Sums of squares for the gap of a 5-state chain with a matrix-product ground state

On an infinite chain with the states |0⟩, |1⟩, |2⟩, |3⟩, |4⟩, Ω has amplitudes ⋯A(s₁)A(s₂)⋯, where
A(0) = [[0,0,0], [0,0,0], [0,0,2]]
A(1) = [[0,0,0], [0,0,1], [0,0,0]]
A(2) = [[0,1,0], [0,0,0], [1,0,0]]
A(3) = [[0,0,1], [1,0,0], [0,1,0]]
A(4) = [[2,0,0], [0,1,0], [0,0,1]]
In H = Σhᵢ, each h projects 2 adjacent sites on the kernel of their density matrix in Ω. Bound the bulk gap Δ.

All bounds are rounded outwards (lower ones down, upper ones up). The percentage width comes from the printed bounds, as does the percentage after “at least”, which is rounded down.

The entries of A(s₁)A(s₂) give the 2-site states that occur in Ω:
(1,1): |23⟩ + |32⟩ + 4|44⟩
(1,2): |24⟩ + |33⟩ + 2|42⟩
(1,3): |21⟩ + 2|30⟩ + |34⟩ + 2|43⟩
(2,1): |12⟩ + 2|34⟩ + |43⟩
(2,2): |13⟩ + |32⟩ + |44⟩
(2,3): 2|10⟩ + |14⟩ + |33⟩ + |41⟩
(3,1): 2|02⟩ + 2|24⟩ + |33⟩ + |42⟩
(3,2): 2|03⟩ + |22⟩ + |34⟩ + |43⟩
(3,3): 4|00⟩ + 2|04⟩ + |23⟩ + |31⟩ + 2|40⟩ + |44⟩
They span 9 of 25 dimensions. Products of length 2 span all 3×3 matrices and 3 sites have exactly 9 zero-energy states. So on any longer stretch those differ only by their end indices, and Ω is the infinite chain's only one. The range of h, split into the parts P that it does not mix, is the orthogonal complement, spanned by these vectors:
P₁: |01⟩
P₂: |11⟩
P₃: |20⟩
P₄: |04⟩ − |40⟩; |00⟩ − |04⟩ − |40⟩; |13⟩ + |23⟩ − |31⟩ − |32⟩; |04⟩ − 2|31⟩; |04⟩ + |13⟩ − 2|23⟩ − |31⟩ − 2|32⟩ + |44⟩
P₅: |14⟩ − |41⟩; |10⟩ − |14⟩ − |41⟩; |02⟩ + |14⟩ − |24⟩ − |33⟩ + |42⟩; |02⟩ − |10⟩ − 2|24⟩ + 2|33⟩
P₆: |12⟩ − |21⟩ − |34⟩ + |43⟩; |12⟩ + |22⟩ + |30⟩ − |43⟩; |03⟩ − 2|22⟩; 2|21⟩ − |30⟩

The transfer map E(X) = ΣA(s)XA(s)ᵀ is [[4,1,1], [1,1,1], [1,1,5]] on X₁₁,X₂₂,X₃₃ and [[2,0,1], [1,1,0], [1,1,2]] on X₁₂,X₂₃,X₃₁ (likewise transposed). From (x − 6)(x² − 4x + 2)(x³ − 5x² + 7x − 4)² = 0 its top eigenvalue is λ = 6, with left eigenvector L = diag(2, 1, 3) and right R = diag(2, 1, 3). The next in modulus is 3.41, so the correlation length is 1.77.

One site has density matrix [[36,0,0,0,18], [0,3,0,0,0], [0,0,8,0,0], [0,0,0,11,0], [18,0,0,0,26]]/84. A single mode Σₓe^(ikx)(Oₓ − ⟨O⟩)Ω is orthogonal to Ω, so Δ is at most its energy f/S, where f and S are the Fourier sums over all x of ⟨O₀†HOₓ⟩ and of the connected Cₓ = ⟨O₀†Oₓ⟩. The 9 best distinct bounds from the |s⟩⟨t|, with k the best multiple of π/2 or π/3 for each O:
O | ⟨O⟩ | C₀, C₁, C₂ | f | k | S | Δ ≤
|0⟩⟨0| | 3/7 | 12/49, 5/49, 8/147 | 0.2063 + (3/259) cos k | 0 | 240/343 | 0.312
|0⟩⟨1| | 0 | 1/28, 0, 0 | 0.0330 − (29/3108) cos k | 0 | 1/28 | 0.663
|0⟩⟨2| | 0 | 2/21, 0, 0 | 0.1021 − 0.03820 cos k | 0 | 2/21 | 0.671
|3⟩⟨0| | 0 | 3/7, 0, 0 | 0.3454 − (141/1652) cos k | 0 | 114/259 | 0.591
|3⟩⟨2| | 0 | 2/21, 1/126, 1/432 | 0.0866 − 0.00669 cos k | 0 | 379/3108 | 0.656
|3⟩⟨4| | 0 | 13/42, 19/504, 5/216 | 0.3155 − 0.03305 cos k | 0 | 18/37 | 0.581
|4⟩⟨2| | 0 | 2/21, 2/63, 17/1008 | 0.0853 + 0.000688 cos k | 0 | 17/74 | 0.375
|4⟩⟨3| | 0 | 11/84, 19/504, 5/216 | 0.1245 − 0.005084 cos k | 0 | 319/1036 | 0.388
|4⟩⟨4| | 13/42 | 377/1764, 5/98, 4/147 | 0.2434 − 0.02648 cos k | 0 | 0.4411 | 0.492
Optimizing a plane wave of one tensor B that replaces the A's on 1, 2, 3 sites (36, 180, 900 parameters, 7 s) gives Δ ≤ 0.119, 0.111, 0.110 at k = 0.

Lower bounds. Let εₘ be the least nonzero level of m consecutive terms with open ends. Terms more than 1 apart commute, so their products are ≥ 0, and ‖h‖ ≤ 1. Squaring the block and adding its translates, as Knabe did, then gives Δ ≥ (mεₘ − 1)/(m − 1), which no length below makes positive. More flexibly, a semidefinite program makes Σᵢⱼhᵢhⱼ/(m − |i − j|) − γΣhᵢ/m + Y⊗1 − 1⊗Y ≥ 0 on the block, where Y acts on the excited states of m − 1 terms, within each class of strings that they connect. Over all translates Y cancels and only distant products are missing, so H² ≥ γH and Δ ≥ γ.
m | largest matrix | εₘ ≥ | unknowns in Y | γ | seconds
2 | 42 | 0.1452 | 38 | fails (≈ −0.30) | 0.08
3 | 209 | 0.1357 | 2189 | 0.0505 | 6

What mattered at m = 3. Each version of that inequality is limited by a worst block state (uncertified), whose products at distance 0, 1, … add up to about the best γ, in units of its energy. With Y = 0 it has 24, 52, 24% of its energy on successive terms, whereas Y forces equal shares.
version | % of its energy in the leading parts of h | products by distance | γ
Y = 0 | P₆: 50, P₄: 18, P₅: 17, P₂: 6, the rest: 9 | 1.000, −1.309, 0.049 | none
no products beyond distance 1 | P₆: 43, P₅: 24, P₄: 20, P₃: 6, the rest: 7 | 1.000, −1.094 | none
full | P₆: 37, P₅: 29, P₄: 28, P₃: 4, the rest: 2 | 1.0000, −0.9973, 0.0479 | 0.0505
The best trial state puts 7, <1, 8, 40, 27, 18% of its energy in P₁, P₂, P₃, P₄, P₅, P₆.

So 0.0505 ≤ Δ ≤ 0.110, a width of 54% of the upper bound. The level ε₃ exceeds Δ by at least 23%. A ring of 6 sites has gap 0.0988 (uncertified).